A sum of squares for an Ising model with transverse fields on some sites on an open chain of four sites

Each site has a spin ½ with Pauli matrices X, Y, Z, and a string is a product of these. Enclose the lowest eigenvalue E₀ of
  (a) H = 3Z₁Z₂ + 3Z₂Z₃ + 3Z₃Z₄ − 4X₁ − X₃ − X₄
  (b) H = 4Z₁Z₂ + 2Z₂Z₃ + Z₃Z₄ − 4X₁ − 3X₂
  (c) H = −2Z₁Z₂ − 2Z₂Z₃ − 2Z₃Z₄ − 3X₂ − 3X₃ − 4X₄

Bounds are rounded outwards (lower ones down, upper ones up). Unless stated otherwise, percentages come from the rounded numbers as printed.

(a) Giving each term its own lowest eigenvalue, E₀ ≥ −15. The aim is to write the energy as a constant plus squares A†A, whose means cannot be negative. In A†A, two strings with real coefficients leave a cross term only if they commute, and a relative factor i reverses that. Take
  A₁ = 2 − 12X₃ + 12iZ₂Y₃ + iZ₃Y₄
    A₁†A₁ = 293 − 48X₃ + 288Z₂Z₃ − 24Y₃Y₄
  A₂ = 9Z₃ + 10Z₄ − 2iY₃ − 3iY₄
    A₂†A₂ = 194 + 180Z₃Z₄ − 36X₃ − 60X₄ + 12Y₃Y₄
  A₃ = 5Z₁ + 3Z₂ − 4iY₁
    A₃†A₃ = 50 + 30Z₁Z₂ − 40X₁
Let W = A₁†A₁ + 2A₂†A₂ + 12A₃†A₃, and compare it with the energy term by term:
operator | coefficient in W | in 120H
Z₁Z₂ | 12·30 = 360 | 360
Z₂Z₃ | 288 | 360
Z₃Z₄ | 2·180 = 360 | 360
X₁ | 12·(−40) = −480 | −480
X₃ | −48 + 2·(−36) = −120 | −120
X₄ | 2·(−60) = −120 | −120
Y₃Y₄ | −24 + 2·12 = 0 | 0
1 | 293 + 2·194 + 12·50 = 1281 | 0
So 120H = W − 1281 + 72Z₂Z₃. As ⟨W⟩ ≥ 0 and no string's mean exceeds 1 in size, E₀ ≥ (−1281 − 72)/120 = −11.275.

For an upper bound, take these blocks side by side (unnormalized, with Z = 1 on ↑):
  |↑↑⟩ + 2|↓↑⟩ on sites 1 and 2, with ⟨X₁⟩ = 4/5, ⟨Z₂⟩ = 1, ⟨Z₁Z₂⟩ = −3/5
  |↑↑⟩ + 7|↓↑⟩ + |↓↓⟩ on sites 3 and 4, with ⟨X₃⟩ = ⟨X₄⟩ = 14/51, ⟨Z₃⟩ = −49/51, ⟨Z₃Z₄⟩ = −47/51
A term's mean is the product of its parts' means in the blocks. This gives ⟨H⟩ = 3·(−3/5) + 3·(−49/51) + 3·(−47/51) − 4·(4/5) − 14/51 − 14/51 = −571/51 ≤ −11.1960.

Hence −11.275 ≤ E₀ ≤ −11.1960, a gap of 0.71% of the trial energy's depth below the spectrum's mean (at 0). Numerically (uncertified) E₀ ≈ −11.2513, so the upper bound has 70% of the slack. Of the unrounded lower bound's slack in the ground state, in shares rounded to add up, the squares in turn hold 8%, 49%, 0%, and the leftover terms 43%.

(b) Term by term, E₀ ≥ −14. Take
  A₁ = 2 − 3X₂ + iY₁Z₂ + 2iY₂Z₃
    A₁†A₁ = 18 − 12X₂ − 6Y₁Y₂ + 12Z₂Z₃
  A₂ = 4Z₁ + 3Z₂ − 3iY₁ − iY₂
    A₂†A₂ = 35 + 24Z₁Z₂ − 24X₁ − 6X₂ + 6Y₁Y₂
Let W = A₁†A₁ + A₂†A₂:
operator | in W | in 6H
Z₁Z₂ | 24 | 24
Z₂Z₃ | 12 | 12
Z₃Z₄ | 0 | 6
X₁ | −24 | −24
X₂ | −12 − 6 = −18 | −18
Y₁Y₂ | −6 + 6 = 0 | 0
1 | 18 + 35 = 53 | 0
So 6H = W − 53 + 6Z₃Z₄. Thus E₀ ≥ (−53 − 6)/6 = −59/6 ≥ −9.8334.

For an upper bound, take these blocks side by side:
  2|↑↑⟩ + 6|↑↓⟩ + 2|↓↑⟩ + 3|↓↓⟩ on sites 1 and 2, with ⟨X₁⟩ = 44/53, ⟨X₂⟩ = 36/53, ⟨Z₂⟩ = −37/53, ⟨Z₁Z₂⟩ = −27/53
  |↑↓⟩ on sites 3 and 4, with ⟨Z₃⟩ = 1, ⟨Z₃Z₄⟩ = −1
This gives ⟨H⟩ = 4·(−27/53) + 2·(−37/53) − 1 − 4·(44/53) − 3·(36/53) = −519/53 ≤ −9.7924.

Hence −9.8334 ≤ E₀ ≤ −9.7924, a gap of 0.42% of the trial energy's depth below the spectrum's mean (at 0). Numerically E₀ ≈ −9.8309, so the upper bound has 94% of the slack. The squares hold 1%, 99%, and the leftover terms 0%.

(c) Term by term, E₀ ≥ −16. Take
  A₁ = 1 − 4Z₂Z₃ + 3iY₂Z₃ + 2Z₁Z₃
    A₁†A₁ = 30 − 8Z₂Z₃ + 4Z₁Z₃ − 24X₂ − 16Z₁Z₂
  A₂ = 5 − 5X₃ − 2iZ₂Y₃ − 2iZ₃Y₄ − Z₁Z₃
    A₂†A₂ = 59 − 50X₃ − 10Z₁Z₃ − 20Z₂Z₃ + 20Y₃Y₄ + 4Z₁Z₂X₃
  A₃ = 2Z₃ − 4Z₄ − iY₃ + 4iY₄
    A₃†A₃ = 37 − 16Z₃Z₄ − 4X₃ − 32X₄ − 8Y₃Y₄
Let W = 5A₁†A₁ + 2A₂†A₂ + 5A₃†A₃:
operator | in W | in 40H
Z₁Z₂ | 5·(−16) = −80 | −80
Z₂Z₃ | 5·(−8) + 2·(−20) = −80 | −80
Z₃Z₄ | 5·(−16) = −80 | −80
X₂ | 5·(−24) = −120 | −120
X₃ | 2·(−50) + 5·(−4) = −120 | −120
X₄ | 5·(−32) = −160 | −160
Z₁Z₃ | 5·4 + 2·(−10) = 0 | 0
Y₃Y₄ | 2·20 + 5·(−8) = 0 | 0
Z₁Z₂X₃ | 2·4 = 8 | 0
1 | 5·30 + 2·59 + 5·37 = 453 | 0
So 40H = W − 453 − 8Z₁Z₂X₃. Thus E₀ ≥ (−453 − 8)/40 = −11.525.

For an upper bound, start from the uniform mixture with Z₁Z₂ = X₃ = X₄ = 1. With c = cos θ and s = sin θ, U = exp(iθG/2) has U†PU = cP + i·sPG if P anticommutes with G. Apply U in turn for
  G = Z₁Y₂, c₁ = 3/5, s₁ = −4/5
  G = Z₂Y₃, c₂ = 12/13, s₂ = 5/13
  G = Z₃Y₄, c₃ = 24/25, s₃ = 7/25
Only products of the fixed strings have nonzero means in the starting state, so ⟨Z₁Z₂⟩ = c₁ = 3/5, ⟨Z₂Z₃⟩ = s₂ = 5/13, ⟨Z₃Z₄⟩ = s₃ = 7/25, ⟨X₂⟩ = −s₁c₂ = 48/65, ⟨X₃⟩ = c₂c₃ = 288/325, ⟨X₄⟩ = c₃ = 24/25. This gives ⟨H⟩ = −2·(3/5) − 2·(5/13) − 2·(7/25) − 3·(48/65) − 3·(288/325) − 4·(24/25) = −3654/325 ≤ −11.2430.

Hence −11.525 ≤ E₀ ≤ −11.2430, a gap of 2.5% of the trial energy's depth below the spectrum's mean (at 0). Numerically E₀ ≈ −11.3082, so the lower bound has 77% of the slack. The squares hold 17%, 24%, 13%, and the leftover terms 46%.